The best shape of cluster for the t–J–V model on the Kekulé honeycomb lattice at n = 7/12

Spin-½ electrons move on an infinite two-dimensional lattice with sites A, B, C, D, E and F in each cell, and the operators c are projected so that no site is doubly occupied. Each cell's bonds, with the far end's cell offset in brackets, are of two types:
  α (in hexagons): A–B, A–F, B–C, C–D, D–E, E–F, with t = 1, V = 0.5, J = 0.3
  β (between hexagons): A–D(1,0), B–E(0,1), F–C(1,−1), with t = 0.3, V = 0.15, J = 0.03
Each site has three bonds.

  H = Σ_bonds [−t T_ij + V n_i n_j + J(S_i·S_j − (1/4) n_i n_j)],

with T_ij = Σ_σ (c†_iσ c_jσ + h.c.), n_i = n_i↑ + n_i↓ and S_i the spin at i. There are n = 7/12 electrons per site, or 7/2 per cell, and e is the ground-state energy per site.

Which of these clusters of five sites gives the highest lower bound on e? Sites are named by position, so B10 is site B of cell (1,0).
  (a) A01 B01 F01 E02 C10
  (b) A00 B00 C00 E01 D10
  (c) A00 B00 E01 F01 C10
  (d) A00 B00 C00 D00 D10
  (e) A00 B00 C00 C10 D10
  (f) A00 B00 C00 D00 E01
  (g) A00 B00 C00 D01 E01

Bounds are rounded outwards (lower ones down, upper ones up). Gaps come from the printed numbers.

Averaging a ground state over the lattice's symmetries keeps its energy and gives equivalent terms equal means. All sites are equivalent. So if a cluster operator h has the same total coefficient, for each type of term, as one cell of H − μ Σ n_i, then 6e − 3.5μ = ⟨h⟩, which is at least the lowest level λ of h over all sectors of particle number and Sᶻ. Each bound has its own best μ, and a cluster's means refer to a mixture of the lowest states of h with the right density. A cell has six α bonds and three β bonds, so with the sites numbered as listed, equal weights are:
cluster | bonds | shape | weight of a bond (α, β) | of a site
(a) | α 12 13, β 24 35 | path | 3, 3/2 | 6/5
(b) | α 12 23, β 15 24 | tree | 3, 3/2 | 6/5
(c) | α 12 34, β 23 45 | path | 3, 3/2 | 6/5
(d) | α 12 23 34, β 15 | path | 2, 3 | 6/5
(e) | α 12 23 45, β 15 | path | 2, 3 | 6/5
(f) | α 12 23 34, β 25 | tree | 2, 3 | 6/5
(g) | α 12 23 45, β 25 | tree | 2, 3 | 6/5

Upper bounds come from trial states. Uncorrelated sites, filled at random, have energy about 0.1689. A Fermi sea with one fixed spin direction on each site (a net spin of 0.29 per site) gives e ≤ −0.4559. Separate strips holding 7/9 of the bonds, in matrix-product states of bond dimension 120, give e ≤ −0.5088. A gap is the distance from a lower bound to −0.5088, relative to the energy 0.1689 + 0.5088 = 0.6777 gained over the uncorrelated sites.

Each bound is at its best μ. N lists the particle numbers in one optimal mixture, with uncertified probabilities.
cluster | equal weights | optimized weights | gap | N | seconds
(a) | −0.7448 | −0.6999 | 28% | 2 (0.08), 3 (0.92) | 0.1
(b) | −0.7311 | −0.6765 | 25% | 2 (0.14), 3 (0.81), 4 (0.05) | 0.2
(c) | −0.9852 | −0.8058 | 44% | 2 (0.20), 3 (0.68), 4 (0.12) | 0.2
(d) | −0.7313 | −0.6759 | 25% | 2 (0.08), 3 (0.92) | 0.2
(e) | −0.7722 | −0.6993 | 28% | 2 (0.08), 3 (0.92) | 0.1
(f) | −0.7227 | −0.6300 | 18% | 2 (0.08), 3 (0.92) | 0.2
(g) | −0.7738 | −0.6702 | 24% | 2 (0.104), 3 (0.875), 4 (0.021) | 0.1

Cluster (f) is best either way. Reweighting helps (c) most, by 0.1794.

The weights of (c), at μ = 2.27, round to
  h = −2.99 T_12 − 3.01 T_34 − 0.9 T_23 + 0.88 S_1·S_2 + 0.92 S_3·S_4 + 0.05 S_2·S_3 + 0.04 S_4·S_5 + 1.28 n_1 n_2 + 1.27 n_3 n_4 + 0.4 n_2 n_3 + 0.0275 n_4 n_5 − 3.22 n_1 − 3.61 n_2 − 3.59 n_3 − 3.2 n_4.
With 0, 1, 2, … electrons the lowest levels are about 0.00, −6.92, −12.786, −12.782, −12.774, −11.99. The proved minimum gives e ≥ [−12.7864 + 2.27 × 3.5]/6 = −0.8069. A separate certificate, not shown, has less rounded coefficients, and its own minimum over all particle numbers gives −0.8058.

The weights of (g), at μ = 0.78, round to
  h = −5.81(T_12 + T_23)/2 − 0.19 T_45 − 0.9 T_25 + 1.8 S_4·S_5 + 0.09 S_2·S_5 + 1.37(n_1 n_2 + n_2 n_3)/2 + 1.18 n_4 n_5 + 0.4275 n_2 n_5 − 1.34(n_1 + n_3)/2 − 2.89 n_2 − 0.03 n_4 − 0.42 n_5.
The levels are about 0.00, −6.13, −6.747, −6.752, −6.752, −3.05. The proved minimum gives e ≥ [−6.7519 + 0.78 × 3.5]/6 ≥ −0.6704. A separate certificate with less rounded coefficients gives −0.6702.

For (f), at μ = 1.04, h is the sum over rows of the coefficient times the average of the operators.
operators | equal share | mean at equal shares (uncertified) | optimized coefficient, rounded
T_ij on α bonds, total −6:
  T_12 | 1/3 | 0.84 | −1.47
  T_23 | 1/3 | 0.42 | −3.33
  T_34 | 1/3 | 0.90 | −1.2
S_i·S_j on α bonds, total 1.8:
  S_1·S_2 | 1/3 | −0.05 | −0.13
  S_2·S_3 | 1/3 | −0.09 | 1.08
  S_3·S_4 | 1/3 | −0.02 | 0.85
n_i n_j on α bonds, total 2.55:
  n_1 n_2 | 1/3 | 0.09 | 1.67
  n_2 n_3 | 1/3 | 0.17 | −0.16
  n_3 n_4 | 1/3 | 0.05 | 1.04
n_i, total −6.24:
  n_1 | 1/5 | 0.60 | −1.4
  n_2 | 1/5 | 0.44 | −2.58
  n_3 | 1/5 | 0.48 | −1.28
  n_4 | 1/5 | 0.52 | −0.73
  n_5 | 1/5 | 0.87 | −0.25
The terms that leave no choice add −0.9 T_25 + 0.09 S_2·S_5 + 0.4275 n_2 n_5.
The levels are about 0.00, −5.82, −7.419, −7.420, −7.18, −4.29. The proved minimum gives e ≥ [−7.4203 + 1.04 × 3.5]/6 ≥ −0.6301. A separate certificate with less rounded coefficients gives −0.6300. Equal weights let ⟨T_34⟩ exceed ⟨T_23⟩ by 0.48, and the optimum brings both to about 0.65.

The gap 0.1212 of (f) splits among the terms of H by the difference of their uncertified means:
term | coefficient per site | mean in the bound | in the best trial state | part of the gap
T_ij on α bonds | −1 | 0.648 | 0.615 | 0.033
T_ij on β bonds | −0.15 | 0.462 | 0.068 | 0.059
S_i·S_j on α bonds | 0.3 | −0.108 | −0.036 | 0.022
n_i n_j on α bonds | 0.425 | 0.237 | 0.243 | 0.003
S_i·S_j on β bonds | 0.015 | −0.139 | −0.019 | 0.002
n_i n_j on β bonds | 57/800 | 0.300 | 0.335 | 0.002

Two shapes can share H, each adding its own λ. Pairing (f) with (a), (b), (c), (d), (e) or (g) gains nothing at this precision.

Result: −0.6300 ≤ e ≤ −0.5088, a gap of 18%. The lower bound comes from the separate certificate for cluster (f). The best mean-field energy found, −0.4559, is too high by 0.0529 to 0.1741.

With J and V tripled, the optimized bounds become (a) −0.5755, (b) −0.5409, (c) −0.6933, (d) −0.5354, (e) −0.5691, (f) −0.4663 and (g) −0.5334, so the lead is unchanged.